Blume–Capel model on the breathing pyrochlore lattice, with J₁, J₂, J₃ and D

The infinite breathing pyrochlore lattice has sites (0,0,0), (2,2,0), (2,0,2), (0,2,2), repeated with periods (5,5,0), (5,0,5) and (0,5,5), with metric R² = x² + y² + z². Each site has a spin S = 0 or ±1, and H = Σ J SᵢSⱼ + Σ D Sᵢ², counting each pair once, with couplings labelled by symmetry class.

class | R² | example | pairs per site
1 | 8 | (0,0,0) to (2,2,0) | 3/2
2 | 18 | (−3,−3,0) to (0,0,0) | 3/2
3 | 38 | (0,0,0) to (5,−3,2) | 6

Bound the ground-state energy per site, E₀, for (J₁, J₂, J₃, D) = (5, 2, 2, 7), (3, 1, 1, 4), (−3, 1, 1, −1) and (4, 1, −2, 3).

With spatial averages Q = ⟨S²⟩ and C = ⟨SᵢSⱼ⟩, the energy per site is E = (3/2)J₁C₁ + (3/2)J₂C₂ + 6J₃C₃ + DQ. An inequality that holds in every state of a small cluster can be averaged over all the cluster's symmetry images. That makes it a linear constraint on these moments in any configuration, periodic or not. Below, a, b, c, … are the values on a cluster's sites, in order, and brackets give the classes of their pairs. Each step adds a constraint that the last optimum violates, and minimizes E again. The steps were picked from a wider search, with the final certificate known.

For (5, 2, 2, 7), E = 7Q + (15/2)C₁ + 3C₂ + 12C₃. Term by term, E ≥ −45/2 at the moments (Q, C₁, C₂, C₃) = (0, −1, −1, −1).
On the pair a (0,0,0), b (2,2,0) [in class 1], a² + b² + 2ab ≥ 0 in all 3² states, so L₁ = Q + C₁ ≥ 0. It was −1 at the last optimum; now linear programming gives E ≥ −31/2 at (1, −1, −1, −1).
On the equilateral triangle a (−5,2,−3), b (0,0,0), c (−3,5,2) [all pairs in class 3], ab + ac + bc ≥ −1 in all 3³ states, so L₂ = 1 + 3C₃ ≥ 0. It was −2; now E ≥ −15/2 at (1, −1, −1, −1/3).
On (−3,0,−3), (−3,−3,0), (0,0,0) [all pairs in class 2], a² + b² + c² + 2ab + 2ac + 2bc ≥ 0 in all 3³ states, so L₃ = Q + 2C₂ ≥ 0. It was −1; now E ≥ −6 at (1, −1, −1/2, −1/3).
On (0,0,0), (2,2,0), (2,0,2) [all pairs in class 1], a² + b² + c² + 2ab + 2ac + 2bc ≥ 0 in all 3³ states, so L₄ = Q + 2C₁ ≥ 0. It was −1; now E ≥ −4 at (0, 0, 0, −1/3).
On the sites of L₂, a² + b² + c² + 2ab + 2ac + 2bc ≥ 0 in all 3³ states, so L₅ = Q + 2C₃ ≥ 0. It was −2/3; now E ≥ −17/6 at (2/3, −1/3, −1/3, −1/3).
On a (5,0,−5), b (7,0,−3), c (5,2,−3), d (5,−5,0), e (7,−3,0), f (0,0,0), g (2,2,0), k (5,−3,2), l (2,0,2), add these lines, whose means follow the arrows:
  4(b² + c² + e² + g² + k² + l²) + 2(a² + d² + f²) → 30Q
  4(ab + ac + de + dk + fg + fl) + 2(bc + ek + gl) → 30C₁
  4(be + cg + kl) → 12C₂
  5(bg + bk + ce + cl + el + gk) + 3(ae + ag + bd + cf + dl + fk) → 48C₃
Over 3⁹ states the least sum is 0, so L₆ = 5Q + 5C₁ + 2C₂ + 8C₃ ≥ 0. It was −5/3; now E ≥ −1/2 at (1, −1/2, −1/2, −3/16).
The certificate is E + 1/2 = (3/2)L₆ + (1/2)(1 − Q), in which no term is negative. From above, a search of periodic cells suggests S = −1 where z ≡ 0 mod 5; otherwise S = +1 (4-site cell). Per cell SᵢSⱼ sums to −2 over 6, −2 over 6 and −8 over 24 pairs, and the moments are (1, −1/3, −1/3, −1/3), so E₀ = −1/2.
Relative to the ordering energy (a uniformly random configuration’s energy minus this one’s), 14/3 + 1/2 = 31/6, the gap went 426%, 290%, 135%, 106%, 68%, 45%, 0, and dropping one constraint reopens it to 45% (L₆).

For (3, 1, 1, 4), E = 4Q + (9/2)C₁ + (3/2)C₂ + 6C₃. With L₁ to L₆, E ≥ −1/8 at (1, −1/2, −1/2, −3/16).
On the regular tetrahedron a (0,0,0), b (2,2,0), c (2,0,2), d (0,2,2), add:
  a² + b² + c² + d² → 4Q
  2(ab + ac + ad + bc + bd + cd) → 12C₁
Over 3⁴ states the least sum is 0, so L₇ = Q + 3C₁ ≥ 0. It was −1/2; now E ≥ 0 at (0, 0, 0, 0).
The certificate is E = (3/4)L₆ + (1/4)L₇. Take S = 0 everywhere. Per cell SᵢSⱼ sums to 0 over 6, 0 over 6 and 0 over 24 pairs, which matches the optimum, so E₀ = 0.
Relative to the ordering energy, 8/3, the gap went 4.7%, 0, and dropping one constraint reopens it to 31% (L₆) or 4.7% (L₇). For general couplings the multipliers are (3J₂ − 3J₃)/4 on L₃, 3J₃/4 on L₆, (2J₁ − 5J₃)/4 on L₇ and (4D − 2J₁ − 3J₂ − 7J₃)/4 on Q. Varying J₃ alone, the proof holds for 0 ≤ J₃ ≤ 1. Above 1 the structure is beaten by S = −1 where z ≡ 0 mod 5; otherwise S = +1 (4-site cell), with moments (1, −1/3, −1/3, −1/3).

For (−3, 1, 1, −1), E = −Q − (9/2)C₁ + (3/2)C₂ + 6C₃. With L₁ to L₇, E ≥ −33/4 at (1, 1, −1/2, −1/3).
On the sites of L₃, ab + ac + bc ≥ −1 in all 3³ states, so L₈ = 1 + 3C₂ ≥ 0. It was −1/2; now E ≥ −8 at (1, 1, −1/3, −1/3).
The certificate is E + 8 = 2L₂ + (1/2)L₈ + (1 − Q) + (9/2)(1 − C₁). Take S = −1 where y ≡ 0 mod 2; otherwise S = +1 (8-site cell). Per cell SᵢSⱼ sums to 12 over 12, −4 over 12 and −16 over 48 pairs, which matches the optimum, so E₀ = −8.
Relative to the ordering energy, −2/3 + 8 = 22/3, the gap went 3.4%, 0, and dropping one constraint reopens it to 14% (L₂) or 3.4% (L₈). The simpler choice of S = −1 where z ≡ 0 mod 5; otherwise S = +1 (4-site cell) has moments (1, −1/3, −1/3, −1/3), so the certificate's nonzero term is 1 − C₁ = 4/3, and it lies (9/2)·(4/3) = 6 above the lower bound.

For (4, 1, −2, 3), E = 3Q + 6C₁ + (3/2)C₂ − 12C₃. With L₁ to L₈, E ≥ −12 at (0, 0, 0, 1).
On (0,0,0), (5,−3,2) [in class 3], the integer N = b−a has ⟨N⟩ = 0 and ⟨N²⟩ = 2Q − 2C₃, so N(N−1) ≥ 0 gives L₉ = Q − C₃ ≥ 0. It was −1; now E ≥ −23/2 at (1, −1/3, −1/3, 1).
On (0,0,0), (2,2,0), (5,−3,2) [ab in class 1; ac, bc in 3], (a+b−2c)(a+b−2c−1) ≥ 0 gives L₁₀ = 3Q + C₁ − 4C₃ ≥ 0. It was −4/3; now E ≥ −15/2 at (1, −1/3, −1/3, 2/3).
On a (−3,0,−3), b (2,5,−3), c (−3,−3,0), d (0,0,0), e (2,2,0), f (5,5,0), g (2,0,2), k (0,2,2), l (2,−3,5), m (5,0,5), add:
  2k² → 2Q
  2(dk + ek + gk) → 6C₁
  ac + bf + lm → 3C₂
  −(ae + bd + cg + dl + em + fg) − 2(ak + bk + ck + fk + kl + km) → −18C₃
Over 3¹⁰ states the least sum is −7, so L₁₁ = 7 + 2Q + 6C₁ + 3C₂ − 18C₃ ≥ 0. It was −6; now E ≥ −13/3 at (5/6, −5/18, 1, 5/9).
On a cluster of 9 sites, optimized weights (not listed), checked on all 3⁹ states, give L₁₂ = 7 + 22Q + 44C₁ − 16C₂ − 53C₃ ≥ 0. It was −97/3; now E ≥ −1801/474 at (2/3, −146/711, −1/3, 241/711).
On a (0,−3,−3), b (−3,0,−3), c (−5,−5,0), d (−3,−3,0), e (0,0,0), f (2,2,0), g (−3,−5,2), k (−5,−3,2), l (2,0,2), m (0,2,2), add:
  6(a² + b²) + 3(d² + e²) + 2(c² + f² + g² + k² + l² + m²) → 30Q
  4(cg + ck + fl + fm + gk + lm) + 2(cd + dg + dk + ef + el + em) → 36C₁
  12ab + 9(ad + ae + bd + be) + 6de → 54C₂
  −9(ac + af + ag + al + bc + bf + bk + bm + dl + dm + eg + ek) → −108C₃
Over 3¹⁰ states the least sum is −36, so L₁₃ = 6 + 5Q + 6C₁ + 9C₂ − 18C₃ ≥ 0. It was −1; now E ≥ −573/158 at (71/79, −71/237, −67/237, 27/79).
On a (0,−3,−3), b (−3,0,−3), c (5,2,−3), d (2,5,−3), e (−3,−3,0), f (0,0,0), g (2,2,0), k (5,5,0), l (2,0,2), m (0,2,2), add:
  6(l² + m²) + 3(f² + g²) + 2(a² + b² + c² + d² + e² + k²) → 30Q
  12lm + 9(fl + fm + gl + gm) + 6fg → 54C₁
  4(ab + ae + be + cd + ck + dk) + 2(af + bf + cg + dg + ef + gk) → 36C₂
  −9(ag + al + bg + bm + cf + cl + df + dm + el + em + kl + km) → −108C₃
Over 3¹⁰ states the least sum is −36, so L₁₄ = 6 + 5Q + 9C₁ + 6C₂ − 18C₃ ≥ 0. It was −4/79; now E ≥ −4003/1106 at (481/553, −445/1659, −445/1659, 583/1659).
The certificate is E + 4003/1106 = (283/1106)L₁₁ + (33/553)L₁₂ + (51/553)L₁₃ + (1/7)L₁₄. Take S = −1 where 2x + y ≡ 0, 1, 2, 9 mod 10; otherwise S = +1 (8-site cell). Per cell SᵢSⱼ sums to −4 over 12, −4 over 12 and 16 over 48 pairs, and the moments are (1, −1/3, −1/3, 1/3), so −4003/1106 ≤ E₀ ≤ −7/2. The gap, (33/553)·2 = 66/553, comes from L₁₂ = 2. The search did not close it.
Relative to the ordering energy, 2 + 7/2 = 11/2, the gap went 155%, 145%, 73%, 15%, 5.4%, 2.3%, 2.2%, and dropping one constraint widens it to 15% (L₁₁), 15% (L₁₂), 3.1% (L₁₃) or 2.3% (L₁₄). The simpler choice of S = +1 everywhere has moments (1, 1, 1, 1), so the certificate's nonzero terms are L₁₂ = 4, L₁₃ = 8 and L₁₄ = 8, and it lies (33/553)·4 + (51/553)·8 + (1/7)·8 = 1172/553 above the lower bound.

The searches whose results were kept took 1 s.